Weighted clusters for the SU(3) Heisenberg model on the body-centred tetragonal lattice, J = (0.3, 1)

SU(3) spins, each with three colours, sit on the infinite body-centred tetragonal lattice (square layers, each over the squares' centres of the last). Its 3D cell has one site (A), and A(0,0,1) is A shifted by (0,0,1) cells. Each cell's six bonds form two symmetry classes:
class 1, J₁ = 0.3: A–A(0,0,1), A–A(1,−1,0) (in a layer, making sheets)
class 2, J₂ = 1: A–A(1,0,0), A–A(0,1,0), A–A(1,0,1), A–A(0,1,1) (between layers, making a connected net)
H = Σ J Pᵢⱼ counts each bond once. Pᵢⱼ swaps two sites' colours. Bound the ground-state energy per site, e.

Bounds are rounded outwards (lower ones down, upper ones up), and a tiny safety margin can shift even round values. Unless stated otherwise, gaps and percentages come from the printed numbers.

Let p₁, p₂ be the means of ⟨P⟩ over each class. Then e = 0.6 p₁ + 4p₂. The contents of Young diagrams with at most three rows show 8p₂ ≥ −2 on an eight-arm star and 4p₁ + 8p₂ ≥ −2 on a twelve-arm star. Multiplying by 0.35 and 0.15 and summing gives e ≥ −1.0000.

Any state bounds e from above. These repeat a unit along the given cell vectors, perhaps with commuting or disjoint gates on top, so that interval arithmetic can evaluate them on the infinite lattice.
optimized unit | repeated by | e ≤
three unentangled spins | (1,1,1) (1,0,−1) (1,−1,0) | 0.3 + 10⁻⁶
one 9-site cluster | (2,−1,−1) (1,0,2) (0,2,1) | 0.0137
one 9-site cluster joined by three 3-site gates | (2,−1,−1) (1,0,2) (0,2,1) | −0.0827

For Anderson's cluster bound, spread one cell's total couplings, 0.6 for p₁ and 4 for p₂, over the matching terms in a cluster, to make an operator W. Averaged over its symmetry copies, ⟨W⟩ = e in the ground state, so e ≥ λ for its lowest eigenvalue λ. The weights can be tuned, and other terms added with weights that cancel over equivalent places, since neither changes that average. These are five of 38 clusters tried with tuned weights, each the best trade-off of bound and simplicity in its size range, except IV, picked as a weaker contrast:
I, a tetrahedron with one of its 24 neighbours: A, A(1,0,0), A(0,1,0), A(0,0,−1), A(1,1,0)
II, a triangle with four of its 22 neighbours: A, A(1,0,0), A(0,1,0), A(0,0,−1), A(1,1,1), A(−1,0,−1), A(0,−1,−1)
III, a triangle with six of its 22 neighbours: A, A(1,0,0), A(0,1,0), A(0,0,−1), A(1,1,1), A(1,0,1), A(0,1,1), A(−1,0,−1), A(0,−1,−1)
IV, A with eight of its twelve neighbours: A, A(1,0,0), A(−1,0,0), A(0,1,0), A(0,−1,0), A(1,0,1), A(−1,0,−1), A(0,1,1), A(0,−1,−1)
V, a class-2 bond with nine of its 18 neighbours: A, A(1,0,0), A(0,0,−1), A(0,1,0), A(1,−1,0), A(0,−1,−1), A(1,−1,−1), A(1,0,1), A(0,1,1), A(1,1,1), A(−1,0,−1)

The table has certified lower bounds on e, with the number of free weights in brackets. The gap is from a row's best bound to the best trial state's energy, relative to 1.6160, that state's depth below the infinite-temperature energy 23/15.
cluster | sites | bonds by class | equal weights | tuned weights | added pair terms | added three-site terms | gap | seconds
I | 5 | 2+6 | −2.0001 | −1.6667 (3) | none free | −1.4933 (6) | 87% | 0.2
II | 7 | 3+10 | −1.7374 | −1.3301 (6) | −1.3212 (8) | −1.1598 (22) | 67% | 0.7
III | 9 | 6+14 | −1.8060 | −1.0916 (10) | −1.0759 (13) | −0.9894 (41) | 56% | 4
IV | 9 | 8+8 | −1.3001 | none free | none free | none free | 75% | 0.1
V | 11 | 9+19 | −1.3973 | −1.0152 (26) | −0.9867 (46) | not run | 56% | 23
On V, tuned weights close 29% of the gap from −1.3973 and added pair terms 2.2%.

Number the sites of III from 1 to 9. Each row's terms share its weight evenly.
for | terms | equal weight | mean in a ground state of that W | tuned weight
p₁ | 1–4 | 0.1 | 0.879 | 0.4578
p₁ | 2–3 | 0.1 | −0.507 | 0.0771
p₁ | 2–6, 3–7 | 0.2 | −0.475 | 0.0001
p₁ | 6–7 | 0.1 | −0.507 | 0.0075
p₁ | 8–9 | 0.1 | −1.000 | 0.0575
p₂ | 1–2, 1–3 | 4/7 | −0.371 | 1.1365
p₂ | 1–6, 1–7 | 4/7 | −0.348 | 0.9125
p₂ | 1–8, 1–9 | 4/7 | −0.194 | 1.1282
p₂ | 2–4, 3–4 | 4/7 | −0.227 | 0.3785
p₂ | 2–5, 3–5 | 4/7 | −0.344 | 0.0933
p₂ | 4–8, 4–9 | 4/7 | −0.710 | 0.3477
p₂ | 5–6, 5–7 | 4/7 | −0.601 | 0.0033
Equal weights let p₂ be −0.710 on 4–8 but −0.194 on the equivalent 1–8. Tuning gives these two terms the weights 0.17 and 0.56, and both means become −0.290 in a mixture of the tuned W's lowest states. For the Young diagrams [4,3,2], [4,4,1], [5,2,2], [3,3,3], [5,3,1], W's lowest levels are −1.0917, −1.0917, −1.0916, −1.0915, −1.0913, and no other sector goes below the least of them. With these rounded weights, interval Cholesky factorization proves W ≥ −1.0917, so e ≥ −1.0917. The table's −1.0916 comes from a separate certificate, with the weights tuned to seven decimals.

That optimum still tells apart operators that the lattice makes equivalent. Added terms equalize the sets (a) and (b) in turn.
set | added terms | mean just before its turn | weight
(a) | P on 2–8, 3–9 | 0.728 | 0.074
(a) | P on 4–5 | 0.232 | −0.056
(a) | P on 6–9, 7–8 | 0.155 | −0.018
(b) | P on 1–5 | 0.779 | −0.059
(b) | P on 2–9, 3–8 | 0.858 | 0.059
The twelve earlier weights are now 0.494, 0.053, 0.013, −0.002, 0.042, 1.105, 0.943, 1.11, 0.396, 0.04, 0.39, 0.016. With this rounding, W ≥ −1.0764, so e ≥ −1.0764, a gain of 0.0153. With unrounded weights, the two steps bring 84% and 16% of the gain. The table's −1.0759 comes from a separate certificate, with the weights tuned to seven decimals.

The best lower bound is the table's entry for V with added pair terms, whose certificate isn't printed. So −0.9867 ≤ e ≤ −0.0827, which is 0.3827 to 1.2867 below the unentangled state's 0.3.
uncertified mean | optimum of cluster V | best trial state | difference × coefficient in e
p₁ | 0.2399 | 0.4387 | 0.1193
p₂ | −0.2827 | −0.0865 | 0.7848
The last column adds up to 0.9041, which differs from cluster V's gap of 0.9040 owing to rounding.

Retuning cluster III, without added terms, at other values of J₁ gives these bounds, beside its uncertified means:
J₁ | e ≥ | p₁ | p₂
−0.3 | −1.7716 | 0.80 | −0.32
−0.1 | −1.4605 | 0.75 | −0.33
0.1 | −1.1938 | 0.50 | −0.32
0.5 | −1.1007 | −0.13 | −0.24
0.7 | −1.1912 | −0.29 | −0.20
1.1 | −1.5019 | −0.45 | −0.13
Used as a trial state at another J₁, the original ground state has energy e + (2p₁)(J₁ − 0.3), which can't be below that row's bound. Since e ≤ −0.0827, J₁ = 1.1 gives p₁ ≥ (−1.5019 + 0.0827)/1.6 ≥ −0.887.